The ground-state spin of Mn₁₅ as a rectified pentagonal prism

All 15 sites are Mn³⁺ (s = 2). H = Σ J Sᵢ·Sⱼ over 30 bonds (model values, cm⁻¹):
J = 6 on the path 1–2–…–15, 1–3, 1–7, 1–15, 2–5, 2–6, 3–12, 4–10, 4–12, 5–10, 6–8, 7–15, 8–14, 9–11, 9–14, 11–13, 13–15
Without diagonalizing, which total spin from 0 to 30 has the least energy E(S)? M is the total Sᶻ.

Bounds are rounded outwards (lower ones down, upper ones up). Differences and the percentage come from the printed bounds.

Lieb–Mattis fails on the loop 1–2–3–1, with its 3 antiferromagnetic bonds. A best collinear state turns 2, 4, 7, 9, 13 down and frustrates 10 bonds, for an energy −720 + 2×240 = −240 and |M| = 10. Others tie with it at |M| = 2 and 6.

S(A) sums the spins on the sites A, and a ⊗ b → c gives the sizes of two spins and of their sum. In a coupled state Sᵢ acts as gᵢS(A) (projection theorem), with g = 1 at first. Joining A to B adds the energy K times the product S(A)·S(B), where K = Σ J gᵢgⱼ over the bonds between them:
  Align S(1,4,6) to 6: g = 1/3.
  Align S(3,5,7) to 6: g = 1/3.
  Align S(8,10,12,15) to 8: g = 1/4.
  Align S(9,13) to 4: g = 1/2.
  Align S(11,14) to 4: g = 1/2.
  S(9,13) with S(11,14), 4 ⊗ 4 → 4: product (20 − 20 − 20)/2 = −10, K = 4×6×(1/2)×(1/2) = 6, energy −60; g scales by 1/2 and 1/2.
  S(8,10,12,15) with S(9,11,13,14), 8 ⊗ 4 → 4: product (20 − 72 − 20)/2 = −36, K = 8×6×(1/4)×(1/4) = 3, energy −108; g scales by (72 − 36)/20 = 9/5 and −4/5.
  S₂ with S(8…15), 2 ⊗ 4 → 6: product (42 − 6 − 20)/2 = 8, K = 0, energy 0; g scales by (6 + 8)/42 = 1/3 and 2/3.
  S(1,4,6) with S(2,8…15), 6 ⊗ 6 → 6: product (42 − 42 − 42)/2 = −21, K = 2×6×(1/3)×(1/3) + 4×6×(3/10)×(1/3) = 56/15, energy −78.4; g scales by 1/2 and 1/2.
  S(1,2,4,6,8…15) with S(3,5,7), 6 ⊗ 6 → 0: product (0 − 42 − 42)/2 = −42, K = 8×6×(1/6)×(1/3) + 4×6×(3/20)×(1/3) = 58/15, energy −162.4.
So min E ≤ −60 − 108 − 78.4 − 162.4 = −408.8, with S = 0. A matrix-product state certifies E(0) ≤ −440.64. Any sector with a lower bound above that is out.

Split H − 24M into solvable pieces and their symmetry images, whose minima add up to a lower bound. M′ is a piece's own M:
  3 S(1,2,3)² − 12M′ is least at spin 1: 3×2 − 12×1 = −6 [10 images]
The pieces' fields total 2×12 = 24 on every site. Subtract the squares' s(s+1) terms, 540. The sum is −10×6 − 540 = −600, so at M = S, E(S) ≥ −600 + 24S. That reaches −440.64 at S ≈ 6.64, and excludes S ≥ 7.

A moment bound minimizes ⟨H⟩ requiring only ⟨O†O⟩ ≥ 0 for spin polynomials O of a given degree (at degree 3, scalars and vectors on connected sites), and that S² acts as S(S+1) in the moments used. Optimality adds two facts about a sector's lowest state: ⟨[H, Sᵢ·Sⱼ×Sₖ]⟩ = 0, and ⟨[O, [H, O]]⟩ ≥ 0 for O = Σ c Sᵢ·Sⱼ. Certified bounds on E(S) (costs are for S = 0), with a dash where one wasn't run:
S | multiplets | degree 1 (10 moments, <0.1 s) ≥ | degree 2 (339, 0.4 s) ≥ | + optimality (339, 0.7 s) ≥ | + degree 3 (2104, 11 s) ≥ | trial ≤
0 | 3.5×10⁷ | −540.01 | −460.32 | −455.74 | −447.38 | −440.64
1 | 1.0×10⁸ | −537.61 | −458.20 | −453.73 | −445.40 | −436.99
2 | 1.6×10⁸ | −532.81 | −453.73 | −449.35 | −441.08 | −431.83
3 | 2.0×10⁸ | −525.61 | −446.85 | −442.57 | −434.40 | –
4 | 2.3×10⁸ | −516.01 | −437.53 | – | – | –
5 | 2.4×10⁸ | −504.01 | −425.68 | – | – | –
6 | 2.3×10⁸ | −489.61 | −411.20 | – | – | –
The spins not listed are already excluded.

Degree 1 removes none; degree 2 removes S = 4, 5 and 6; optimality removes none; degree 3 removes S = 3. E(0) is enclosed to 6.74 cm⁻¹ (1.5% of 440.64). The bounds don't decide among S = 0, 1 and 2. The trial energy for S = 1 is 3.65 cm⁻¹ above that for 0, and E(1) is enclosed to 8.41.

Uncertified, symmetrized ⟨Sᵢ·Sⱼ⟩ at S = 0 in the last relaxation (trial state in brackets), for one bond of each symmetry class: −2.53 (−2.51) on 1–2, −2.39 (−2.33) on 1–3.